Necessary and sufficient conditions for the well e^(−r) − e^(−4r)/2 to bind

In the continuum in three dimensions, H = −∇² − g v(r) (ħ = 1, mass ½), with v(r) = e^(−r) − e^(−4r)/2. For angular momenta ℓ = 0, 1, 3, 4, 5, 6 and 15, bound the coupling at which the first bound state appears.

Bounds and their coefficients are rounded outwards (lower bounds down, sufficient couplings up). The table of lower bounds and the errors come from the printed numbers.

With t = ln r and λ = ℓ + ½, a sector binds exactly when some w(t), which stands for √r times the radial function, has ∫(w′² + λ²w²) dt < g∫q w² dt, where q = r²v. Hölder's inequality and the sharp Sobolev inequality on the line then require g^p I(p) ≥ C(2λ)^(2p−1), with I(p) = ∫q^p dt and C = p^p Γ(p)²/((p − 1)^(p−1) Γ(2p)) (Glaser–Martin–Grosse–Thirring). p = 1 is Bargmann's condition.

I(1) = ∫ [r e^(−r) − r e^(−4r)/2] dr = 1 − 1/32 = 31/32 = 0.96875, so g ≥ 64λ/31
I(5/4) = ∫ r^(3/2) (e^(−r) − e^(−4r)/2)^(5/4) dr ≈ 0.739035, so g ≥ 3.2842λ^(6/5)
I(3/2) = ∫ r²(e^(−r) − e^(−4r)/2)^(3/2) dr ≈ 0.576591, so g ≥ 3.6864λ^(4/3)
I(2) = ∫ [r³e^(−2r) − r³e^(−5r) + r³e^(−8r)/4] dr = 3/8 − 6/625 + 3/8192 = 1872723/5120000 ≈ 0.365766, so g ≥ 3.8185λ^(3/2)
I(3) = ∫ [r⁵e^(−3r) − 3r⁵e^(−6r)/2 + 3r⁵e^(−9r)/4 − r⁵e^(−12r)/8] dr = 40/243 − 5/1296 + 10/59049 − 5/995328 ≈ 0.160915, so g ≥ 3.5501λ^(5/3)
I(4) = ∫ [r⁷e^(−4r) − 2r⁷e^(−7r) + 3r⁷e^(−10r)/2 − r⁷e^(−13r)/2 + r⁷e^(−16r)/16] dr ≈ 0.0752283, so g ≥ 3.2763λ^(7/4)
I(6) = ∫ [r¹¹e^(−6r) − 3r¹¹e^(−9r) + 15r¹¹e^(−12r)/4 − 5r¹¹e^(−15r)/2 + 15r¹¹e^(−18r)/16 − 3r¹¹e^(−21r)/16 + r¹¹e^(−24r)/64] dr ≈ 0.0179296, so g ≥ 2.9163λ^(11/6)
p → ∞ is Hardy's bound. q peaks at r ≈ 2.01, where dq/dr = r(2r − 1)e^(−4r) − r(r − 2)e^(−r) vanishes, and q ≤ 0.54068 gives g ≥ 1.8495λ².

The resulting lower bounds on g are:
ℓ | p = 1 | 5/4 | 3/2 | 2 | 3 | 4 | 6 | ∞
0 | 1.03 | 1.429 | 1.4629 | 1.35 | 1.11 | 0.974 | 0.818 | 0.462
1 | 3.09 | 5.34 | 6.32 | 7.01 | 6.97 | 6.66 | 6.13 | 4.16
3 | 7.22 | 14.7 | 19.5 | 25.0 | 28.64 | 29.342 | 28.99 | 22.6
4 | 9.29 | 19.9 | 27.3 | 36.4 | 43.5 | 45.55 | 45.96 | 37.4
5 | 11.3 | 25.4 | 35.7 | 49.2 | 60.8 | 64.7 | 66.399 | 55.9
6 | 13.4 | 31.0 | 44.7 | 63.2 | 80.3 | 86.6 | 90.19 | 78.1
15 | 32.0 | 88.0 | 142 | 233 | 342 | 396 | 443 | 444

Martin's s-wave condition is g² ∫v dr ∫r²v dr ≥ 1. Here ∫v dr = 1 − 1/8 = 7/8 = 0.875 and ∫r²v dr = 2 − 1/64 = 127/64 ≈ 1.98438, so g ≥ 0.75.

Any trial w gives a sufficient coupling, the left side's integral over the right's. Calogero's has a kink at r = R, and the Sobolev optimizers are smooth.
ℓ = 0: √min(r/R, R/r) with R = 1.8 gives 1/0.58822, or 1.71. √sech(ln(r/1.7)) gives (3π/8)/0.798471, or 1.4755.
ℓ = 1: min(r/R, R/r)^(3/2) with R = 1.9 gives 3/0.30709, or 9.77. sech(3 ln(r/1.9)/2) gives 4/0.557253, or 7.179.
ℓ = 3: min(r/R, R/r)^(7/2) with R = 2 gives 7/0.14865, or 47.1. sech³(7 ln(r/1.9)/6) gives (64/5)/0.434913, or 29.432.
ℓ = 4: min(r/R, R/r)^(9/2) with R = 2 gives 9/0.11730, or 76.8. sech⁵(9 ln(r/1.9)/10) gives (1536/77)/0.431981, or 46.18.
ℓ = 5: min(r/R, R/r)^(11/2) with R = 2 gives 11/0.096715, or 113.8. sech⁵(11 ln(r/1.9)/10) gives (512/21)/0.366643, or 66.498.
ℓ = 6: min(r/R, R/r)^(13/2) with R = 2 gives 13/0.082206, or 158.2. sech⁵(13 ln(r/2)/10) gives (6656/231)/0.317338, or 90.80.
ℓ = 15: min(r/R, R/r)^(31/2) with R = 2 gives 31/0.034808, or 891. sech⁸(31 ln(r/2)/16) gives (1015808/12155)/0.174489, or 479.0.

A validated node count gives the true thresholds, and relative errors are measured from the middle of its interval. The table has them for the better upper bound and for the best finite p above. Its last columns share out the latter's loss, unless that is negligible, between the two inequalities, in the true state (uncertified).
ℓ | between | upper bound's error | p | its error | Hölder's share | Sobolev's
0 | 1.47269 and 1.47270 | 0.19% | 3/2 | 0.67% | 82% | 18%
1 | 7.1159 and 7.1160 | 0.89% | 2 | 1.5% | 62% | 38%
3 | 29.4010 and 29.4011 | 0.11% | 4 | 0.20% | 67% | 33%
4 | 46.077 and 46.078 | 0.22% | 6 | 0.26% | 58% | 42%
5 | 66.4495 and 66.4496 | 0.073% | 6 | 0.076% | 68% | 32%
6 | 90.518 and 90.519 | 0.31% | 6 | 0.36% | 56% | 44%
15 | 473.56 and 473.57 | 1.1% | 6 | 6.5% | 52% | 48%